Moment hierarchy for the mixed-spin (1/2, 2) Heisenberg model on a modulated kagome lattice, J = (1, −0.3, −0.2)

Spins 1/2 (A and B sites) and 2 (C sites) sit on an infinite kagome lattice with a periodic pattern of couplings. Its 2D cell has six sites (A1, A2, B1, B2, C1, C2), and B1(0,−1) is B1 shifted by (0,−1) cells. Each cell's twelve bonds form three symmetry classes:
class 1, J₁ = 1: A1–B1, A1–B2, A2–B1(0,−1), A2–B2 (making chains)
class 2, J₂ = −0.3: A1–C1, A1–C2, A2–C1(1,−1), A2–C2(1,0) (making chains)
class 3, J₃ = −0.2: B1–C1, B1–C1(1,0), B2–C2, B2–C2(1,0) (making chains)
H = Σ J Sᵢ·Sⱼ counts each bond once, with ħ = 1. Bound the ground-state energy per site, e.

Bounds and proved ranges are rounded outwards (lower ends down, upper ends up). Gaps and percentages come from the printed numbers.

Let c₁, c₂, c₃ be the means of ⟨S·S⟩ over each class. Then e = (2/3)c₁ − 0.2 c₂ − (2/15)c₃. Squares give a first bound. Their four-spin terms cancel by S×S = iS, and an unbonded pair is given its extreme S·S.
Let S be A1's spin, and L₁ the sum over B1, B2 and L₂ the sum over C1, C2. For U = −2.53 S − 0.5 L₁ + 0.16 L₂ + iS×(L₁ − 0.32 L₂) and V = 1.27 + S·(L₁ − 0.32 L₂),
  0 ≤ U†·U + V² = 6.413575 + 8.13 S·L₁ − 3.4464 S·L₂ + L₁² − 0.64 L₁·L₂ + 0.1024 L₂².
On average S·L₁ = 2c₁, S·L₂ = 2c₂, L₁² ≤ 2, L₁·L₂ ≥ −3 + 2c₃ and L₂² ≤ 20, so 16.26 c₁ − 6.8928 c₂ − 1.28 c₃ ≥ −12.381575.
Let S be B1's spin, and L₁ the sum over A1, A2(0,1) and L₃ the sum over C1, C1(1,0). For U = −2.53 S − 0.5 L₁ + 0.16 L₃ + iS×(L₁ − 0.32 L₃) and V = 1.27 + S·(L₁ − 0.32 L₃),
  0 ≤ U†·U + V² = 6.413575 + 8.13 S·L₁ − 3.4464 S·L₃ + L₁² − 0.64 L₁·L₃ + 0.1024 L₃².
On average S·L₁ = 2c₁, S·L₃ = 2c₃, L₁² ≤ 2, L₁·L₃ ≥ −3 + 2c₂ and L₃² ≤ 20, so 16.26 c₁ − 1.28 c₂ − 6.8928 c₃ ≥ −12.381575.
Multiplying by 0.02633 and 0.01445 and adding gives e ≥ −0.50493 + R, with the remainder R = 0.00359 c₁ − 0.00002 c₂ − 0.00003 c₃ (rounded away from zero). Since c₁ ≥ −3/4, c₂ ≤ 1 and c₃ ≤ 1, R ≥ −0.00275. So e ≥ −0.5077.

Any state bounds e from above. These repeat a unit along the given cell vectors, perhaps with commuting or disjoint gates on top, so that interval arithmetic can evaluate them on the infinite lattice.
optimized unit | repeated by | e ≤
six unentangled spins | (1,0) (0,1) | −0.2605
six spins with 12 commuting gates exp(−iθSᶻSᶻ), one a bond, in local axes | (1,0) (0,1) | −0.3313
one 11-site and one 1-site cluster | (1,1) (1,−1) | −0.3386
one 11-site and one 1-site cluster joined by two 3-site gates | (1,1) (1,−1) | −0.3463

The matrix ⟨P†Q⟩ over any list of operators is positive semidefinite in every state. A ground state averaged over symmetries keeps its energy, so entries can be equated under translations and 4 point operations, and many vanish or coincide by spin symmetries and time reversal. Optimizing over the remaining entries, or moments, is a semidefinite program, whose dual certificate is verified in interval arithmetic. Lists are centred on A1, B1 and C1, with 1 included, and reach is the sum of an operator's sites' distances from the centre, in bonds. For example, with A1, B1, C1 as sites 0 to 2, the matrix's real part, summed over components, includes
P \ Q | S₀ | S₁ | S₂ | iS₀×S₁ | iS₀×S₂
S₀ | 3/4 | c₁ | c₂ | −c₁ | −c₂
S₁ | c₁ | 3/4 | c₃ | c₁ | 0
S₂ | c₂ | c₃ | 6 | 0 | c₂
iS₀×S₁ | −c₁ | c₁ | 0 | 3/8 − (1/2)c₁ | (1/2)c₃
iS₀×S₂ | −c₂ | 0 | c₂ | (1/2)c₃ | 3 − (1/2)c₂

rung | operators added (how many at each centre) | moments | e ≥ | relative gap to −0.3463 | uncertified c₁, c₂, c₃ | seconds
1 | Sᵢ to reach 1 (5+5+5) | 12 | −0.6617 | 91% | −0.63, 1.64, −0.66 | <0.1
2 | Sᵢ to reach 3 (27+27+27) | 87 | −0.6617 | 91% | −0.63, 1.64, −0.66 | <0.1
3 | Sᵢ·Sⱼ on bonds to reach 4 (18+18+18) | 175 | −0.4602 | 33% | −0.47, 0.44, 0.44 | <0.1
4 | Sᵢ×Sⱼ on bonds to reach 5 (34+34+34) | 547 | −0.3985 | 15% | −0.41, 0.46, 0.25 | 0.2
5 | rank-2 SᵢSⱼ on bonds to reach 4 (18+18+18) | 547 | −0.3985 | 15% | −0.41, 0.46, 0.25 | 0.2
6 | products of spins two steps apart to reach 2 (36+36+36) | 1185 | −0.3896 | 13% | −0.40, 0.46, 0.23 | 0.8
7 | three-spin products to reach 2 (24+24+24) | 1352 | −0.3739 | 8.0% | −0.39, 0.46, 0.15 | 1
8 | Sᵢ×Sⱼ on bonds to reach 6 (44+44+44); three-spin products to reach 5 (104+104+104) | 4279 | −0.3713 | 7.2% | −0.39, 0.47, 0.13 | 14
Rank 2 is the symmetric traceless part of the tensor product, and pairs two steps apart get all three products. Three-spin products live on connected triples, as Sᵢ(Sⱼ·Sₖ) and Sᵢ·(Sⱼ×Sₖ). The levels of a bond require −c₂ ≥ −1, but rungs 1 and 2 have −1.64 and −1.64. Rung 3 has −0.44.

Starting from rung 7's −0.3739, each group of operators is either dropped or extended by one shell, and the extensions' gains were used to choose rung 8:
operators | e ≥ if dropped | next reach (how many) | moments | e ≥ if extended
Sᵢ | −0.3797 | 4 (45+45+45) | 1800 | −0.3738
Sᵢ·Sⱼ on bonds | −0.3740 | 5 (34+34+34) | 1580 | −0.3738
Sᵢ×Sⱼ on bonds | −0.3821 | 6 (44+44+44) | 1592 | −0.3736
rank-2 SᵢSⱼ on bonds | −0.3739 | 5 (34+34+34) | 1580 | −0.3739
products of spins two steps apart | −0.3748 | 3 (60+60+60) | 1796 | −0.3735
three-spin products | −0.3896 | 3 (56+56+56) | 1680 | −0.3723
Dropping three-spin products costs most, 0.0157 or 57% of that rung's gap. Of the extensions that were run, that of three-spin products gains most, 0.0016 or 5.8% of that rung's gap. Adding Sᵢ·Sⱼ on bonds gained 0.2015 at first, but only 0.0001 of that is lost by dropping them now.

Rung 8 raises the −0.5077 worked out above to −0.3713, with a separate certificate that isn't printed. So −0.3713 ≤ e ≤ −0.3463, which is 0.0858 to 0.1108 below the unentangled state's −0.2605. Diagonalizing 12 sites with periods (2,0) (0,1) gives an uncertified −0.3804, which the lower bound rules out for the infinite lattice. Minimizing and maximizing a mean under rung 7 and e ≤ −0.3463 bounds it too.
symmetry-averaged mean | rung 8, uncertified | best trial state | proved range
c₁ | −0.390 | −0.374 | −0.456 to −0.268
c₂ | 0.470 | 0.540 | 0.051 to 0.837
c₃ | 0.131 | −0.085 | −0.637 to 0.550
S·S on A1–B1(−1,0) (2 steps) | 0.009 | not run | −0.272 to 0.232
S·S on A1–C1(1,0) (2 steps) | 0.022 | not run | −0.988 to 0.818
S·S on A1–A1(1,0) (3 steps) | 0.008 | not run | ≥ −0.378
S·S on A1–B1(1,0) (3 steps) | 0.007 | not run | not run
S·S on A1–A1(0,1) (4 steps) | 0.130 | not run | not run

At other values of J₂, rung 7 and a state with commuting gates, its repeating unit and angles chosen afresh for each row, give these bounds, beside the rung's uncertified means:
J₂ | e ≥ | e ≤ | relative gap | c₁ | c₂ | c₃ | S·S on A1–B1(−1,0)
−0.9 | −0.6936 | −0.6792 | 2.1% | −0.34 | 0.93 | −0.65 | −0.17
−0.7 | −0.5723 | −0.5563 | 2.9% | −0.35 | 0.89 | −0.56 | −0.15
−0.5 | −0.4585 | −0.4388 | 4.5% | −0.36 | 0.79 | −0.33 | −0.08
−0.1 | −0.3417 | −0.3216 | 6.3% | −0.43 | −0.34 | 0.57 | −0.05
0.1 | −0.4458 | −0.4372 | 2.0% | −0.40 | −0.95 | 0.86 | −0.17
0.5 | −0.7307 | −0.7248 | 0.81% | −0.33 | −1.14 | 0.96 | −0.21